Relaxation rate of a birth–death process with stimulated and spontaneous emission

A count n = 0, 1, 2, … rises by one at rate b(n) = 4n/(n + 4) + 3(n + 1) (saturating self-activation + stimulated and spontaneous emission) and falls by one at rate d(n) = 0.5n(n − 1) + 12 min(n, 3) (pairwise competition + service). Bound the generator's gap Δ, with no cut-off on n.

Bounds are rounded outwards (lower ones down, upper ones up), and the constant B in Hardy's inequality is rounded up. Percentages come from the printed bounds.

For any observable f, the differences f(n+1) − f(n) decay under a tridiagonal matrix whose row n is −d(n), a(n) = b(n) + d(n+1), −b(n+1). Constants drop out, so its lowest level is Δ. A positive trial vector with successive ratios v(n) gives Chen's Barta-type bound Δ ≥ inf κ(n), κ = a(n) − d(n)/v(n−1) − b(n+1)v(n).
With v = 1, κ = (n³ + 6n² − 7n − 76)/[(n + 4)(n + 5)] for n ≥ 3, and runs 8.2, 142/15, 223/21, −2/7, 7/9, 82/45, …. Its least value is at n = 3, and gives no bound.
With v = 3/2, κ = (n⁴ + 5n³ + 8n² + 184n + 576)/[6(n + 4)(n + 5)] for n ≥ 3, and runs 4.8, 8.3, 254/21, 59/14, 14/3, 491/90, …. Its least value is at n = 3, so Δ ≥ 59/14.

From π(n+1)/π(n) = b(n)/d(n+1), the equilibrium π runs 0.743, 0.186, 0.051, 0.013, 0.0044, …, with median 0. Hardy's inequality gives Δ ≥ 1/(4B), where B is the largest product of a tail's probability and the resistance Σ1/(πb) between it and the median. From the unrounded π, the largest is 0.257 × 0.449 for n ≥ 1. So Δ ≥ 1/(4 × 0.116) ≥ 2.15.

To force κ ≥ x, take p(n) = b(n+1)v(n) from the pivots p(n) = a(n) − x − b(n)d(n)/p(n−1):
n | b | d | a | p at x = 7.5, rounded down | at 7.7, up
0 | 3 | 0 | 15 | 7.5 | 7.3
1 | 6.8 | 12 | 31.8 | 13.4 | 13
2 | 31/3 | 25 | 148/3 | 22.5 | 21.8
3 | 96/7 | 39 | 390/7 | 24.4 | 23.5
4 | 17 | 42 | 63 | 26.2 | 25
5 | 182/9 | 46 | 641/9 | 28.2 | 26.4
6 | 23.4 | 51 | 80.4 | 30.5 | 27.5
7 | 292/11 | 57 | 996/11 | 33.4 | 27.9
8 | 89/3 | 64 | 305/3 | 37.3 | 26
9 | 426/13 | 72 | 1479/13 | 43 | 15.4
10 | 251/7 | 81 | 888/7 | 51.8 | −69.4
11 | 584/15 | 91 | 2114/15 | – | –
As p(10) ≥ b(11), continue with v = 1. Then κ(11 + j) − 7.5 ≥ (2j³ + 63j² + 511j + 208)/[2(j + 15)(j + 16)] ≥ 0, so Δ ≥ 7.5. The pivot −69.4 shows that a finite block has a level at or below 7.7, so Δ ≤ 7.7.

The same two tests, with x optimized:
pivots kept | tail v | Δ ≥ | Δ ≤ | width over the best upper bound | seconds
3 | 3/2 | 4.21 | 9.75 | 73% | 0.1
5 | 7/5 | 5.60 | 8.64 | 40% | 0.1
8 | 10/9 | 7.540 | 7.90 | 4.7% | 0.1
10 | 51/50 | 7.5805 | 7.69 | 1.4% | 0.1
13 | 1 | 7.58430 | 7.596 | 0.15% | 0.1
15 | 1 | 7.58493 | 7.5868 | 0.025% | 0.1
18 | 1 | 7.58506 | 7.58515 | 0.0012% | 0.1

So 7.58506 ≤ Δ ≤ 7.58515, a width of 0.0012% of the upper bound. Hardy reaches 28% of that bound, and v = 3/2 reaches 56%. The test function n has ⟨b⟩/Var n ≈ 4.33/0.539, about 1.06 times that bound (uncertified).